Sum-rule bounds on the frontier π polarizability of 2,2′-bifuran

2,2′-Bifuran, C₈H₆O₂, has the SMILES c1coc(-c2ccco2)c1, whose order numbers its heavy atoms. It is held planar, with these (y, z) in Å and their images under (y, z) → (−y, −z): C1 (0.68, 2.88), C2 (−0.68, 2.78), O3 (−1.06, 1.47), C4 (0.08, 0.71), C6 (−1.18, −1.54). Hydrogens lie on the outer bisectors, with C–H = 1.09 Å. Ĥ is the Coulomb Hamiltonian of 10 of its 12 valence π electrons (60 electrons in all are frozen) in 9 orbitals: π₂² π₃² π₄² π₅² π₆² of Hartree–Fock (RHF) in 6-31G, and the 4 virtual π combinations closest to the STO-3G space. Its rounded integrals define a finite-basis problem, not the continuum one. Energies are in Eh, with totals counted from E(RHF) = −455.899 Eh. The Fock levels are π₂ −0.627 (33% each on O3 and O9), π₃ −0.410 (18% each on C10 and C6), π₄ −0.401 (20% each on C1 and C7), π₅ −0.376 (19% each on C1 and C7), π₆ −0.275 (17% each on C2 and C8), π₇ 0.165 (16% each on C10 and C6), π₈ 0.276 (20% each on C2 and C8), π₉ 0.322 (22% each on C1 and C7) and π₁₀ 0.391 (23% each on C4 and C5). Percentages are uncertified weights of orbitals on atoms and, below, of vectors in excitations i → a of the RHF determinant (only the largest are listed).

ψ is the lowest of 2676 ¹Ag states (in C₂h). An excited state n, at ω above it, has strength s = |⟨n|Z|ψ⟩|², where Z sums the electrons' coordinates. Bound α_zz = 2Σs/ω, and likewise α_yy, in atomic units, from the sums m_k = Σsωᵏ, which are expectation values in ψ, and a sharp floor under ω. Bounds are rounded outwards. Widths are taken from the printed bounds; other table entries, intermediate steps and diagnostics use unrounded values.

Z takes ψ into 2616 excited ¹Bu states, as 65% π₆ → π₇, 8.7% π₄ → π₉ and 7.0% π₃ → π₈. The lowest (24% π₄ → π₇) has ω ≥ Δ = 0.286. Both ψ and Δ come from an untimed diagonalization, and are then verified. The sums are m₀ = 7.15760, m₁ = 2.68958, m₂ = 1.15255 and m₃ = 0.607642. Putting every ω at Δ gives Unsöld's α_zz ≤ 2m₀/Δ = 14.315/0.286 ≈ 50.1. The mean is a₁ = m₁/m₀ = 0.37577, so by convexity α_zz ≥ 14.315/0.37577 ≈ 38.0. With the variance b₁² = m₂/m₀ − a₁² ≈ 0.01982, the worst case is a 2×2 matrix with elements a₁, b₁ and a* that has one level at Δ. That needs a* = 0.286 + 0.01982/(0.37577 − 0.286) ≈ 0.5068, so α_zz ≤ 14.315/(0.37577 − 0.01982/0.5068) ≈ 42.6. From m₃ the true element is a₂ ≈ 0.8544, and 14.315/(0.37577 − 0.01982/0.8544) ≈ 40.60 is a lower bound again. In general the sums through m_2k fix k Lanczos steps, and α_zz = 2m₀/(a₁ − b₁²/(a₂ − b₂²/…)). As the derivatives of 1/ω alternate in sign, this is too low when cut off after a_k (Gauss), and too high when closed by the a* that puts a pole at Δ (Radau):
k | a_k | b_k | a* | α_zz ≥ | ≤ | width/middle
1 | 0.3758 | 0.1408 | 0.5068 | 38.0 | 42.6 | 11%
2 | 0.8544 | 0.4084 | 0.7660 | 40.60 | 41.54 | 2.3%
3 | 1.068 | 0.4312 | 0.9024 | 41.21 | 41.41 | 0.48%
4 | 1.572 | 0.5354 | 0.7139 | 41.307 | 41.348 | 0.099%
5 | 1.672 | 0.7055 | 0.8055 | 41.321 | 41.332 | 0.027%

The 5 steps take 32 ms. At k = 2, Gauss puts the rounded strengths 6.663 at 0.337 and 0.494 at 0.893, and Radau 4.208 at 0.286, 2.841 at 0.476 and 0.108 at 1.234. The uncertified spectrum's main lines are 0.790 at 0.287 (24% π₄ → π₇), 4.00 at 0.303 (71% π₆ → π₇) and 0.835 at 0.510 (33% π₄ → π₉). Radau's pole at Δ gives 71% of its bound, but the real level only 13% of α_zz. The upper side has 23% of the unrounded slack. The oscillator strengths sum to 2m₁ = 5.38, against 10 active electrons.

Y takes ψ into 2616 excited ¹Bu states, as 28% π₄ → π₇, 25% π₆ → π₉ and 19% π₅ → π₈. The lowest (24% π₄ → π₇) has ω ≥ Δ = 0.286. Here m₀ = 6.844, so α_yy ≤ 13.69/0.286 ≈ 47.9, and then:
k | a_k | b_k | a* | α_yy ≥ | ≤ | width/middle
1 | 0.4920 | 0.09820 | 0.3328 | 27.8 | 29.6 | 6.3%
2 | 0.8534 | 0.3471 | 0.5175 | 28.47 | 28.73 | 0.91%
3 | 1.181 | 0.5098 | 0.6776 | 28.566 | 28.621 | 0.19%

By each table's last row, the difference α_zz − α_yy lies in [12.700, 12.766], and its sign is settled at k = 1. At a frequency ν < 0.286, 2/ω becomes 1/(ω − ν) + 1/(ω + ν). At k = 5, the ν² coefficient of α_zz lies in [394.0, 395.9], and α_zz(ν) in:
ν | k = 1 | k = 2 | k = 5
0.086 | [40.2, 46.3] | [43.3, 44.9] | [44.478, 44.508]
0.17 | [47.9, 62.6] | [54.0, 59.4] | [57.67, 57.94]
0.26 | [73.0, 213.7] | [98.4, 186.8] | [138, 160]